Closed-form bounds for a C₂₄H₁₆ hydrocarbon with five hexagons in the Hubbard model

The molecule is C₂₄H₁₆, with the SMILES C=C1C=CC2=CC3=CC=CC=C3C3=CC=C(C4=CC=CC=C4)C1=C23. Its 24 carbons, numbered in that order, have one π orbital each, and the 28 bonds are 1–2–…–22, 23–24, 2–23, 5–24, 7–12, 13–24, 16–23 and 17–22. The Hamiltonian is H = −t Σ hᵢⱼ + U Σ nᵢ↑nᵢ↓, where hᵢⱼ = Σσ (c†ᵢσ cⱼσ + h.c.) hops along a bond. Here t = 1 and U = 2.4, so energies are in units of t.

We bracket E₀, the lowest energy of this finite lattice model with 24 π electrons, from the bond graph and its spectrum. Working figures are rounded, while bounds come from interval arithmetic.

Bounds are rounded outwards (lower ones down, upper ones up), and working figures to the nearest. Gaps and percentages come from the printed bounds, and a percentage after “at least” is rounded down.

The graph is bipartite, with the 12 atoms 1, 3, 5, 7, 9, 11, 13, 15, 17, 19, 21 and 23 on one sublattice and 12 on the other, so by Lieb's theorem the ground state has spin 0. Its adjacency matrix A has no zero eigenvalues, and the eigenvalues are ±x, where y = x² solves y¹² − 28y¹¹ + 337y¹⁰ − … + 100 = 0. So x = 2.5702, 2.2301, 2.0368, 1.7598, 1.6074, 1.3653, 1.1088, 1 (three times), 0.6308 and 0.3171. Dropping the repulsion gives E₀ ≥ −2Σx ≥ −33.253.

At half filling the repulsion equals 1.2Σ(nᵢ − 1)². Give each atom all of its repulsion and half of each hop. Its d neighbours act as one orbital with hopping √d/2, so that star's lowest energy is 0.6 − √(0.36 + d). With one of degree 1, 14 of degree 2 and nine of degree 3, E₀ ≥ −0.5662 − 14×0.9363 − 9×1.2331 = −24.7723.

Langer and Mattis's bound splits H − 14.4 by spin, into two copies of Tσ + 0.6Σsᵢ(nᵢσ − ½), where Tσ is one spin's hopping and sᵢ = 2nᵢ,−σ − 1 = ±1 is conserved. With s the diagonal matrix of those signs, each is at least −½tr√(A² + 0.36 − 0.6(As + sA)). Changing sign on one sublattice reverses only the last term, so by concavity it can be dropped:
E₀ ≥ 14.4 − tr√(A² + 0.36) ≈ 14.4 − 2(2.6393 + 2.3094 + 2.1233 + 1.8593 + 1.7157 + 1.4913 + 1.2607 + 3×1.1662 + 0.8706 + 0.6786) = −22.4936, and the certified bound is E₀ ≥ −22.494.

For upper bounds, let the two spins fill the negative levels of −A with opposite staggered potentials ±Δ. At Δ = 0.4, with ω = √(x² + Δ²), each eigenvalue ±x contributes −x²/ω to the hopping energy and Δ/ω to the total staggered moment.

x | eigenvalues | ω | x²/ω | Δ/ω
2.5702 | 2 | 2.6011 | 2.5397 | 0.1538
2.2301 | 2 | 2.2657 | 2.1951 | 0.1765
2.0368 | 2 | 2.0757 | 1.9986 | 0.1927
1.7598 | 2 | 1.8047 | 1.7160 | 0.2216
1.6074 | 2 | 1.6564 | 1.5598 | 0.2415
1.3653 | 2 | 1.4227 | 1.3102 | 0.2812
1.1088 | 2 | 1.1787 | 1.0430 | 0.3394
1.0000 | 6 | 1.0770 | 0.9285 | 0.3714
0.6308 | 2 | 0.7469 | 0.5327 | 0.5355
0.3171 | 2 | 0.5104 | 0.1970 | 0.7837

The hopping energy is −31.7552, and the moment per atom is m = 0.33668. Each atom's double occupancy is (1 − mᵢ²)/4, and uneven moments only lower the total, so this spin-density wave's repulsion is at most 14.4(1 − m²) ≈ 12.7677, and E₀ ≤ −18.987. A self-consistent unrestricted determinant reaches −19.078, with |n↑ − n↓| = 0.73 (1), 0.48 (6), 0.43 (3, 4), 0.36 (8, 14), 0.34 (2), 0.33 (11, 15), 0.32 (10), 0.31 (9, 16), 0.29 (5, 18, 22, 23), 0.28 (20), 0.27 (12, 13), 0.26 (19, 21), 0.25 (7, 24) and 0.22 (17) on the atoms in brackets.

The free determinant Φ can also be mixed with Σ(nᵢ↑ − ½)(nᵢ↓ − ½)Φ. Φ's bond orders pᵢⱼ = (sign A)ᵢⱼ run from 0.386 on 16–17 to 0.804 on 3–4. Before rounding, they have Σp⁴ = 4.2201 over all pairs and Σp³ = 6.3879 over bonds. By Wick's theorem the new state has norm² v = (24 + 2×4.2201)/16 = 2.0275, and lies (33.2526 + 2×6.3879)/(4v) = 5.6755 above Φ. This two-state mixture has about −18.8526 + 2.83775 − √(2.83775² + 5.76v), and gives E₀ ≤ −20.456.

With the two-state mixture, −22.494 ≤ E₀ ≤ −20.456, a gap of 10% of that state's binding energy from separate atoms. A matrix-product state of bond dimension 200 reaches −21.129, so at least 33% of that gap is on the upper side. The ground state is also a trial state at any other U′, with energy E₀ + (U′ − 2.4)D, where D = Σ⟨nᵢ↑nᵢ↓⟩. Langer and Mattis's bound is −27.964 at U′ = 1 and −17.008 at U′ = 4.5, so (−17.008 + 21.129)/2.1 ≤ D ≤ (−21.129 + 27.964)/1.4. The mean double occupancy D/24 therefore lies between 0.081 and 0.204.